Which rows of the Q and G conditions a lower bound can do without

Example 1: trimethylphosphine, in the valence orbitals of 6-31G

Trimethylphosphine (C₃H₉P, SMILES CP(C)C, with its heavy atoms numbered from the left). Its nuclei are fixed at these points, in Å:
C1 0.807 0.289 1.397
P 0 −0.623 0
C3 0.807 0.289 −1.397
C4 −1.614 0.289 0
H5 0.327 0.004 2.332
H6 1.856 0.004 1.449
H7 0.73 1.368 1.265
H8 0.73 1.368 −1.265
H9 1.856 0.004 −1.449
H10 0.327 0.004 −2.332
H11 −2.183 0.004 0.883
H12 −2.183 0.004 −0.883
H13 −1.461 1.368 0
We keep 26 electrons in 25 localized RHF/6-31G valence orbitals, freeze 16 core electrons and leave out everything beyond the span of the intrinsic atomic orbitals (built on a minimal ANO-RCC basis). Filled in Hartree–Fock: 1 = σ(C1–P), 2 = σ(C1–H5), 3 = σ(C1–H6), 4 = σ(C1–H7), 5 = sp(P), 6 = σ(P–C3), 7 = σ(P–C4), 8 = σ(C3–H8), 9 = σ(C3–H9), 10 = σ(C3–H10), 11 = σ(C4–H11), 12 = σ(C4–H12), 13 = σ(C4–H13). Empty: 14 = σ*(C1–P), 15 = σ*(C1–H5), 16 = σ*(C1–H6), 17 = σ*(C1–H7), 18 = σ*(P–C3), 19 = σ*(P–C4), 20 = σ*(C3–H8), 21 = σ*(C3–H9), 22 = σ*(C3–H10), 23 = σ*(C4–H11), 24 = σ*(C4–H12), 25 = σ*(C4–H13).

H is the Hamiltonian in these orbitals, defined by its integrals rounded to doubles, and E₀ is its lowest singlet energy, in this finite basis and not the continuum. Energies are in millihartree, measured from the Hartree–Fock energy, rounded to −459.47604 hartree. Hartree–Fock means the solution that our iterations reach, which need not be the lowest. Bounds are proved, rounding errors included, and other numbers are only computed. The bounds are rounded outwards, and the windows between them come from the printed numbers, as do percentages. A solve can stop short of its optimum, usually by under 0.1 millihartree, so two solves of the same program can differ slightly.

A lower bound L comes from a semidefinite program that writes H − L as a sum of squares, plus terms that vanish at this electron number and spin. The P, Q and G conditions supply the squares O†O in which O is a sum of terms a_p a_q (P), of terms a†_p a†_q (Q), or of terms a†_p a_q and a constant (G). The dual program minimizes the energy over one- and two-electron density matrices that give the vanishing terms a zero mean and no allowed square a negative one. No real state need have these relaxed density matrices. A square's mean is a quadratic form in its coefficients, so each condition says that this form's matrix has no negative eigenvalue. To write it, we normal-order the terms with respect to Hartree–Fock, and count distinct products of spin-orbital operators as orthonormal.

An upper bound comes from a trial state, for which we try two or more choices of orbitals and starting point, suggested by a rough solve of a larger program that also has squares of cubic operators, and keep the most promising. Apart from the bound, we compute the state's second-order perturbation correction, from a random sample of its terms if there are too many to sum.

A selected-CI trial state of about 500,000 determinants in localized orbitals gives E₀ ≤ −246.2, and second-order perturbation theory would lower its energy by 1.1. P, Q and G give E₀ ≥ −335.1, so the window between the bounds is 88.9 wide.

Each of P, Q and G splits into blocks by the spin of O, with a row for each of its orthonormal two-operator terms. The table describes an optimal certificate. A block's weight is the sum of its squared coefficients, its rank counts the orthogonal squares that weigh over 1 millihartree, and its slack is the mean of its squares in the trial state. A spin multiplet of squares counts once in the rank, and in full in the weight.
block | rows | rank | weight | slack
singlet P | 325 | 37 | 1200 | 2.7
triplet P | 300 | 9 | 1500 | 2.4
singlet Q | 325 | 61 | 3700 | 9.3
triplet Q | 300 | 26 | 4600 | 7.4
singlet G | 625 | 134 | 25000 | 52.8
triplet G | 625 | 76 | 8100 | 14.2

We now remove rows from Q and G, to make the program smaller. We sort the orbitals into classes: n = 5 (filled, on one atom); f = 1–4, 6–13 (other filled); e = 14–25 (empty). The rows n†e of G are the terms a†_p a_q with p in n and q in e, the rows n†e† of Q are the terms a†_p a†_q, and ∗ is any orbital. Each round tries several removals, solves each roughly to find its loss, and keeps the one that loses least per row. We then solve that one accurately, so its bound can differ a little from what the loss suggests. Before solving, we find the rows' weight in the present certificate, and their deletion cost: the mean that the squares would have at the relaxed density matrices, where they now vanish, if we just deleted those terms.

A round's candidates are all such sets of rows, each within one block, that hold over 3.5% of the rows left in Q and G, counting as one any that would remove the same pairs of orbitals from the same block. With P, Q and G alone, we pass over any candidate that has 30% or more of the weight that Q and G began with. If we have more than eight to choose from, we try the four with the lowest value of (deletion cost + 0.01 × weight + 0.3)/rows^1.5, and four others at random. We leave out of the tables any whose solve doesn't converge. We stop after 11 rounds, or sooner if our losses reach half the window of P, Q and G, or if a round has fewer than four removals to compare.

Round 1, with 1875 rows of Q and G. We try 8 of the 30 candidates.
removal | rows | weight | deletion cost
(a) f†e† from singlet Q | 144 | 400 | 0.55
(b) f†∗† from singlet Q | 234 | 3300 | 38.0
(c) f†f† from triplet Q | 66 | 11 | 0.03
(d) f†∗† from triplet Q | 222 | 4200 | 1.3
(e) e†e† from triplet Q | 66 | 0.4 | 0.38
(f) f†f from singlet G | 144 | 6600 | 128
(g) ∗†e from triplet G | 300 | 5600 | 66.2
(h) ∗†∗ from triplet G | 625 | 8100 | 0.00
Losses (here and below, from the unrounded bounds), smallest first: (c) 0.09, (e) 0.41, (a) 2.9, (d) 4.0, (b) 17.6, (g) 49.6, (h) 84.8, (f) 9730.
We remove (c), which leaves E₀ ≥ −335.1, a window of 88.9.

Round 2, with 1809 rows of Q and G. We try 8 of the 29 candidates.
removal | rows | weight | deletion cost
(a) f†e† from singlet Q | 144 | 390 | 0.54
(b) e†e† from singlet Q | 78 | 44 | 43.4
(c) ∗†∗† from singlet Q | 325 | 3700 | 0.00
(d) e†e† from triplet Q | 66 | 0.4 | 0.37
(e) f†f from singlet G | 144 | 6600 | 126
(f) f†∗ from triplet G | 300 | 6300 | 66.3
(g) e†e from triplet G | 144 | 1500 | 3.1
(h) ∗†∗ from triplet G | 625 | 8200 | 0.00
Losses, smallest first: (d) 0.41, (a) 2.9, (g) 9.5, (b) 19.1, (c) 19.9, (f) 54.0, (h) 87.2, (e) 11100.
We remove (d), which leaves E₀ ≥ −335.6, a window of 89.4.

Round 3, with 1743 rows of Q and G. We try 8 of the 28 candidates.
removal | rows | weight | deletion cost
(a) f†e† from singlet Q | 144 | 410 | 0.58
(b) e†∗† from singlet Q | 234 | 550 | 44.2
(c) ∗†∗† from singlet Q | 325 | 3800 | 0.00
(d) f†f from singlet G | 144 | 6700 | 127
(e) e†e from singlet G | 144 | 6300 | 128
(f) ∗†f from singlet G | 300 | 7000 | 327
(g) e†e from triplet G | 144 | 1600 | 3.4
(h) ∗†∗ from triplet G | 625 | 8400 | 0.00
Losses, smallest first: (a) 2.9, (g) 10.1, (b) 19.6, (c) 19.8, (h) 87.6, (e) 9860, (d) 11200, (f) 11600.
We remove (a), which leaves E₀ ≥ −338.5, a window of 92.3.

Round 4, with 1599 rows of Q and G. We try 8 of the 27 candidates.
removal | rows | weight | deletion cost
(a) f†∗† from singlet Q | 90 | 2600 | 37.0
(b) e†e† from singlet Q | 78 | 43 | 42.5
(c) ∗†∗† from singlet Q | 181 | 3000 | 0.00
(d) e†∗ from singlet G | 300 | 6500 | 342
(e) f†f from triplet G | 144 | 2400 | 3.6
(f) e†e from triplet G | 144 | 1600 | 3.2
(g) e†∗ from triplet G | 300 | 1700 | 64.6
(h) ∗†∗ from triplet G | 625 | 8300 | 0.00
Losses, smallest first: (f) 11.6, (e) 14.6, (a) 14.7, (b) 16.6, (c) 16.9, (g) 54.2, (h) 104, (d) 11900.
We remove (f), which leaves E₀ ≥ −350.1, a window of 103.9.

Round 5, with 1455 rows of Q and G. We try 8 of the 26 candidates.
removal | rows | weight | deletion cost
(a) ∗†∗† from singlet Q | 181 | 3100 | 0.00
(b) f†f from singlet G | 144 | 5100 | 77.3
(c) e†e from singlet G | 144 | 4400 | 80.5
(d) e†∗ from singlet G | 300 | 4700 | 294
(e) f†f from triplet G | 144 | 1400 | 1.3
(f) e†f from triplet G | 144 | 75 | 74.0
(g) ∗†f from triplet G | 300 | 1600 | 74.6
(h) ∗†∗ from triplet G | 481 | 7100 | 0.00
Losses, smallest first: (e) 7.9, (a) 23.3, (f) 42.0, (g) 82.3, (h) 92.7, (c) 12000, (b) 13300, (d) 13400.
We remove (e), which leaves E₀ ≥ −358.0, a window of 111.8.

Round 6, with 1311 rows of Q and G. We try 8 of the 25 candidates.
removal | rows | weight | deletion cost
(a) f†∗† from singlet Q | 90 | 1500 | 26.2
(b) ∗†∗† from singlet Q | 181 | 1900 | 0.00
(c) ∗†∗† from triplet Q | 168 | 10000 | 0.00
(d) e†e from singlet G | 144 | 4000 | 77.1
(e) e†∗ from triplet G | 156 | 73 | 72.1
(f) ∗†f from triplet G | 156 | 93 | 70.8
(g) ∗†e from triplet G | 156 | 4800 | 72.2
(h) ∗†∗ from triplet G | 337 | 5200 | 0.00
Losses, smallest first: (a) 14.8, (b) 18.2, (c) 40.3, (f) 74.4, (e) 74.7, (g) 83.8, (h) 84.9, (d) 12000.
We remove (b), which leaves E₀ ≥ −376.1, a window of 129.9.

Round 7, with 1130 rows of Q and G. We try 8 of the 20 candidates.
removal | rows | weight | deletion cost
(a) f†∗† from triplet Q | 156 | 8700 | 1.7
(b) e†∗† from triplet Q | 156 | 9200 | 0.02
(c) ∗†∗† from triplet Q | 168 | 9200 | 0.00
(d) f†f from singlet G | 144 | 5300 | 91.3
(e) ∗†f from singlet G | 300 | 5600 | 318
(f) f†e from triplet G | 144 | 6500 | 96.0
(g) ∗†e from triplet G | 156 | 6800 | 100
(h) ∗†∗ from triplet G | 337 | 6900 | 0.00
Losses, smallest first: (c) 47.5, (a) 47.5, (b) 47.5, (f) 117, (g) 118, (h) 118, (d) 27700, (e) 27800.
We remove (c), which leaves E₀ ≥ −423.6, a window of 177.4.

In all, removing 49% of the rows of Q and G has taken the window from 88.9 to 177.4.

Example 2: cyclopropylamine, in the valence orbitals of 6-31G

The definitions and methods carry over from above, with every symbol now referring to this example.

Cyclopropylamine (C₃H₇N, SMILES NC1CC1, with its heavy atoms numbered from the left). Its nuclei are fixed at these points, in Å:
N −0.103 −0.11 −1.52
C2 0.486 0.006 −0.22
C3 −0.1 −0.739 0.934
C4 −0.169 0.763 0.908
H5 −1.109 −0.217 −1.447
H6 0.087 0.717 −2.077
H7 1.567 0.058 −0.287
H8 0.567 −1.214 1.636
H9 −1.014 −1.289 0.767
H10 0.451 1.32 1.593
H11 −1.132 1.217 0.726
We keep 24 electrons in 23 localized RHF/6-31G valence orbitals, freeze 8 core electrons and leave out everything beyond the span of the intrinsic atomic orbitals (built on a minimal ANO-RCC basis). Filled in Hartree–Fock: 1 = sp(N), 2 = σ(N–C2), 3 = σ(N–H5), 4 = σ(N–H6), 5 = σ(C2–C3), 6 = σ(C2–C4), 7 = σ(C2–H7), 8 = σ(C3–C4), 9 = σ(C3–H8), 10 = σ(C3–H9), 11 = σ(C4–H10), 12 = σ(C4–H11). Empty: 13 = σ*(N–C2), 14 = σ*(N–H5), 15 = σ*(N–H6), 16 = σ*(C2–C3), 17 = σ*(C2–C4), 18 = σ*(C2–H7), 19 = σ*(C3–C4), 20 = σ*(C3–H8), 21 = σ*(C3–H9), 22 = σ*(C4–H10), 23 = σ*(C4–H11).

Energies are in millihartree, measured from the Hartree–Fock energy, rounded to −172.00082 hartree.

The T2′ condition supplies (C + u)†(C + u) + (C + v)(C + v)†, whose three-body parts cancel. Here C is a sum of cubic terms a†_p a_q a_r, and u and v are sums of single annihilators. We use the doublet part of T2′, in which C has spin ½ and is a sum of terms E_pq a_r, where E_pq = a†_p↑ a_q↑ + a†_p↓ a_q↓.

A selected-CI trial state of about 500,000 determinants in localized orbitals gives E₀ ≤ −257.9, and second-order perturbation theory would lower its energy by 1.5. P, Q and G give E₀ ≥ −358.3, so the window between the bounds is 100.4 wide.

We also impose T2′ on the 3312 index triples pqr with both annihilators occupied in the mean field, and keep it throughout this search. Then E₀ ≥ −303.2, a window of 45.3.

The table describes an optimal certificate, apart from its T2′ squares. With T2′, the ranks can depend on how many squares our solver starts with, and need not be what the optimum requires.
block | rows | rank | weight | slack
singlet P | 276 | 40 | 1200 | 2.3
triplet P | 253 | 8 | 38 | 0.1
singlet Q | 276 | 24 | 1900 | 1.9
triplet Q | 253 | 15 | 3600 | 4.5
singlet G | 529 | 109 | 17000 | 22.1
triplet G | 529 | 50 | 2800 | 3.2

We now remove rows from Q and G, to make the program smaller. We sort the orbitals into classes: n = 1 (filled, on one atom); f = 2–12 (other filled); e = 13–23 (empty).

Round 1, with 1587 rows of Q and G. We try 8 of the 28 candidates.
removal | rows | weight | deletion cost
(a) f†e† from singlet Q | 121 | 200 | 0.48
(b) ∗†∗† from singlet Q | 276 | 1900 | 0.00
(c) f†e† from triplet Q | 121 | 3500 | 0.91
(d) f†e from singlet G | 121 | 7400 | 131
(e) f†f from triplet G | 121 | 430 | 1.4
(f) e†f from triplet G | 121 | 14 | 14.1
(g) ∗†e from triplet G | 253 | 2300 | 15.5
(h) ∗†∗ from triplet G | 529 | 2800 | 0.00
Losses (here and below, from the unrounded bounds), smallest first: (a) 1.2, (e) 1.4, (f) 3.4, (c) 4.2, (b) 8.3, (g) 9.0, (h) 9.0, (d) 809.
We remove (a), which leaves E₀ ≥ −304.3, a window of 46.4.

Round 2, with 1466 rows of Q and G. We try 8 of the 29 candidates.
removal | rows | weight | deletion cost
(a) f†∗† from singlet Q | 77 | 1300 | 13.9
(b) ∗†∗† from singlet Q | 155 | 1500 | 0.00
(c) f†f† from triplet Q | 55 | 17 | 0.05
(d) e†e† from triplet Q | 55 | 0.0 | 0.05
(e) e†∗ from singlet G | 253 | 4300 | 207
(f) f†f from triplet G | 121 | 380 | 1.3
(g) e†f from triplet G | 121 | 14 | 13.7
(h) ∗†∗ from triplet G | 529 | 2600 | 0.00
Losses, smallest first: (d) 0.07, (c) 0.09, (f) 1.4, (g) 3.4, (a) 6.5, (b) 7.1, (h) 9.4, (e) 7630.
We remove (d), which leaves E₀ ≥ −304.4, a window of 46.5.

Round 3, with 1411 rows of Q and G. We try 8 of the 28 candidates.
removal | rows | weight | deletion cost
(a) f†f† from singlet Q | 66 | 1200 | 13.7
(b) f†f† from triplet Q | 55 | 17 | 0.05
(c) f†e† from triplet Q | 121 | 3700 | 0.94
(d) ∗†∗ from singlet G | 529 | 17000 | 0.23
(e) f†f from triplet G | 121 | 390 | 1.3
(f) e†∗ from triplet G | 253 | 460 | 16.4
(g) ∗†f from triplet G | 253 | 410 | 14.8
(h) ∗†∗ from triplet G | 529 | 2600 | 0.00
Losses, smallest first: (b) 0.06, (e) 1.4, (c) 4.4, (a) 6.2, (g) 6.5, (f) 9.0, (h) 9.4, (d) 7990.
We remove (b), which leaves E₀ ≥ −304.5, a window of 46.6.

Round 4, with 1356 rows of Q and G. We try 8 of the 27 candidates.
removal | rows | weight | deletion cost
(a) e†∗† from singlet Q | 77 | 23 | 14.9
(b) f†f from singlet G | 121 | 4900 | 70.5
(c) f†e from singlet G | 121 | 7600 | 133
(d) f†f from triplet G | 121 | 400 | 1.3
(e) f†e from triplet G | 121 | 1700 | 16.1
(f) e†∗ from triplet G | 253 | 470 | 16.7
(g) ∗†f from triplet G | 253 | 430 | 15.2
(h) ∗†∗ from triplet G | 529 | 2600 | 0.00
Losses, smallest first: (d) 1.5, (e) 5.0, (a) 6.4, (g) 6.8, (f) 9.3, (h) 9.8, (c) 910, (b) 3650.
We remove (d), which leaves E₀ ≥ −305.9, a window of 48.0.

Round 5, with 1235 rows of Q and G. We try 8 of the 26 candidates.
removal | rows | weight | deletion cost
(a) ∗†∗† from singlet Q | 155 | 1500 | 0.00
(b) f†∗† from triplet Q | 132 | 4100 | 0.97
(c) f†f from singlet G | 121 | 4700 | 62.6
(d) ∗†f from singlet G | 253 | 4900 | 180
(e) ∗†∗ from singlet G | 529 | 17000 | 0.23
(f) e†e from triplet G | 121 | 360 | 1.6
(g) e†∗ from triplet G | 253 | 380 | 18.7
(h) ∗†∗ from triplet G | 408 | 2600 | 0.00
Losses, smallest first: (f) 5.2, (b) 6.7, (a) 6.8, (g) 7.8, (h) 8.3, (c) 3690, (d) 4250, (e) 8210.
We remove (h), which leaves E₀ ≥ −314.3, a window of 56.4.

Round 6, with 827 rows of Q and G. We try 8 of the 18 candidates.
removal | rows | weight | deletion cost
(a) f†∗† from singlet Q | 77 | 2400 | 23.1
(b) ∗†∗† from singlet Q | 155 | 2600 | 0.00
(c) e†∗† from triplet Q | 132 | 5000 | 0.05
(d) ∗†∗† from triplet Q | 143 | 5100 | 0.00
(e) f†e from singlet G | 121 | 6900 | 147
(f) e†f from singlet G | 121 | 120 | 121
(g) e†e from singlet G | 121 | 3600 | 76.1
(h) ∗†∗ from singlet G | 529 | 15000 | 0.32
Losses, smallest first: (d) 11.0, (c) 11.0, (a) 16.7, (b) 17.0, (f) 238, (e) 1090, (g) 9630, (h) 9980.
We remove (d), which leaves E₀ ≥ −325.2, a window of 67.3.

Round 7, with 684 rows of Q and G. We try 8 of the 14 candidates.
removal | rows | weight | deletion cost
(a) f†∗† from singlet Q | 77 | 4000 | 39.6
(b) ∗†∗† from singlet Q | 155 | 4200 | 0.00
(c) f†e from singlet G | 121 | 5400 | 151
(d) f†∗ from singlet G | 253 | 11000 | 193
(e) e†∗ from singlet G | 253 | 4000 | 196
(f) ∗†f from singlet G | 253 | 5300 | 150
(g) ∗†e from singlet G | 253 | 9500 | 159
(h) ∗†∗ from singlet G | 529 | 15000 | 0.59
Losses, smallest first: (b) 21.1, (a) 21.1, (c) 1120, (f) 6710, (d) 7860, (e) 12400, (g) 12500, (h) 12500.
We remove (b), which leaves E₀ ≥ −346.3, a window of 88.4.

Round 8, with 529 rows of Q and G. We try 8 of the 11 candidates.
removal | rows | weight | deletion cost
(a) f†e from singlet G | 121 | 7100 | 162
(b) f†∗ from singlet G | 253 | 14000 | 203
(c) e†f from singlet G | 121 | 120 | 126
(d) e†∗ from singlet G | 253 | 3500 | 203
(e) ∗†n from singlet G | 23 | 530 | 20.1
(f) ∗†f from singlet G | 253 | 6800 | 154
(g) ∗†e from singlet G | 253 | 11000 | 165
(h) ∗†∗ from singlet G | 529 | 18000 | 0.93
Losses, smallest first: (e) 15.3, (c) 253, (a) 1180, (f) 7150, (b) 8090, (g) 14500, (d) 14600, (h) 14600.
We remove (e), which leaves E₀ ≥ −361.6, a window of 103.7.

In all, removing 68% of the rows of Q and G has taken the window from 45.3 to 103.7.

Example 3: the cation C₃H₅O⁺ (SMILES C[C+]=CO), in the valence orbitals of 6-31G

The definitions and methods carry over from above, with every symbol now referring to this example.

The cation C₃H₅O⁺ (SMILES C[C+]=CO, with its heavy atoms numbered from the left). Its nuclei are fixed at these points, in Å:
C1 −0.094 −1.94 0
C2 0.023 −0.555 0
C3 0.336 0.69 0
O −0.159 1.892 0
H5 0.272 −2.42 0.913
H6 −1.188 −2.103 0
H7 0.272 −2.42 −0.913
H8 1.455 0.694 0
H9 −1.128 1.946 0
We keep 22 electrons in 21 localized RHF/6-31G valence orbitals, freeze 8 core electrons and leave out everything beyond the span of the intrinsic atomic orbitals (built on a minimal ANO-RCC basis). Filled in Hartree–Fock: 1 = σ(C1–C2), 2 = σ(C1–H5), 3 = σ(C1–H6), 4 = σ(C1–H7), 5 = σ(C2–C3), 6 = πz(C2–C3), 7 = σ(C3–O), 8 = σ(C3–H8), 9 = sp(O), 10 = pz(O), 11 = σ(O–H9). Empty: 12 = σ*(C1–C2), 13 = σ*(C1–H5), 14 = σ*(C1–H6), 15 = σ*(C1–H7), 16 = p(C2), 17 = σ*(C2–C3), 18 = πz*(C2–C3), 19 = σ*(C3–O), 20 = σ*(C3–H8), 21 = σ*(O–H9).

Energies are in millihartree, measured from the Hartree–Fock energy, rounded to −190.91413 hartree.

A selected-CI trial state of about 1 million determinants in localized orbitals gives E₀ ≤ −245.7, and second-order perturbation theory would lower its energy by 0.72. P, Q and G give E₀ ≥ −347.6, so the window between the bounds is 101.9 wide.

The table describes an optimal certificate.
block | rows | rank | weight | slack
singlet P | 231 | 35 | 2200 | 5.5
triplet P | 210 | 16 | 4500 | 7.0
singlet Q | 231 | 50 | 4100 | 9.3
triplet Q | 210 | 19 | 3200 | 6.6
singlet G | 441 | 109 | 21000 | 56.8
triplet G | 441 | 62 | 7000 | 16.6

We now remove rows from Q and G, to make the program smaller. We sort the orbitals into classes: c = 6, 18 (most correlated, with an occupation in the trial state more than 0.06 from Hartree–Fock's); f = 1–5, 7–11 (other filled); e = 12–17, 19–21 (other empty). The rows c†e of G are the terms a†_p a_q with p in c and q in e, the rows c†e† of Q are the terms a†_p a†_q, and ∗ is any orbital.

With P, Q and G alone, we pass over any candidate that has 30% or more of the weight that Q and G began with.

Round 1, with 1323 rows of Q and G. We try 8 of the 27 candidates.
removal | rows | weight | deletion cost
(a) f†e† from singlet Q | 90 | 420 | 1.3
(b) e†∗† from singlet Q | 153 | 470 | 36.4
(c) ∗†∗† from singlet Q | 231 | 4100 | 0.00
(d) ∗†∗† from triplet Q | 210 | 3200 | 0.00
(e) f†e from singlet G | 90 | 9500 | 173
(f) e†e from singlet G | 81 | 4300 | 94.6
(g) ∗†f from triplet G | 210 | 1600 | 46.3
(h) ∗†∗ from triplet G | 441 | 7000 | 0.00
Losses (here and below, from the unrounded bounds), smallest first: (a) 4.7, (d) 5.9, (b) 22.2, (c) 30.0, (g) 46.1, (h) 61.2, (e) 1200, (f) 7890.
We remove (d), which leaves E₀ ≥ −353.5, a window of 107.8.

Round 2, with 1113 rows of Q and G. We try 8 of the 29 candidates.
removal | rows | weight | deletion cost
(a) f†e† from singlet Q | 90 | 690 | 1.5
(b) ∗†∗† from singlet Q | 231 | 4600 | 0.00
(c) f†f from singlet G | 100 | 5800 | 101
(d) ∗†f from singlet G | 210 | 6100 | 287
(e) f†f from triplet G | 100 | 2400 | 9.4
(f) ∗†f from triplet G | 210 | 2500 | 47.7
(g) ∗†e from triplet G | 189 | 5300 | 47.7
(h) ∗†∗ from triplet G | 441 | 8200 | 0.00
Losses, smallest first: (a) 4.9, (b) 32.8, (e) 33.2, (g) 57.7, (f) 75.0, (h) 95.0, (c) 11900, (d) 12300.
We remove (a), which leaves E₀ ≥ −358.4, a window of 112.7.

Round 3, with 1023 rows of Q and G. We try 8 of the 28 candidates.
removal | rows | weight | deletion cost
(a) ∗†∗† from singlet Q | 141 | 3400 | 0.00
(b) f†f from singlet G | 100 | 6100 | 108
(c) f†e from singlet G | 90 | 9600 | 180
(d) e†f from triplet G | 90 | 40 | 38.7
(e) e†e from triplet G | 81 | 1600 | 7.6
(f) e†∗ from triplet G | 189 | 1700 | 47.2
(g) ∗†f from triplet G | 210 | 2800 | 49.9
(h) ∗†∗ from triplet G | 441 | 8800 | 0.00
Losses, smallest first: (d) 22.6, (e) 23.6, (a) 27.9, (f) 62.4, (g) 93.6, (h) 125, (c) 1480, (b) 13900.
We remove (a), which leaves E₀ ≥ −386.3, a window of 140.6.

Round 4, with 882 rows of Q and G. We try 8 of the 22 candidates.
removal | rows | weight | deletion cost
(a) f†e from singlet G | 90 | 9800 | 193
(b) f†f from triplet G | 100 | 1900 | 10.9
(c) f†∗ from triplet G | 210 | 7400 | 72.7
(d) e†e from triplet G | 81 | 2300 | 9.0
(e) e†∗ from triplet G | 189 | 2400 | 66.4
(f) ∗†f from triplet G | 210 | 2000 | 70.2
(g) ∗†e from triplet G | 189 | 7400 | 67.8
(h) ∗†∗ from triplet G | 441 | 10000 | 0.00
Losses, smallest first: (d) 33.3, (b) 44.4, (f) 103, (c) 121, (e) 124, (g) 141, (h) 165, (a) 1550.
We remove (h), which leaves E₀ ≥ −551.0, a window of 305.3.

In all, removing 67% of the rows of Q and G has taken the window from 101.9 to 305.3.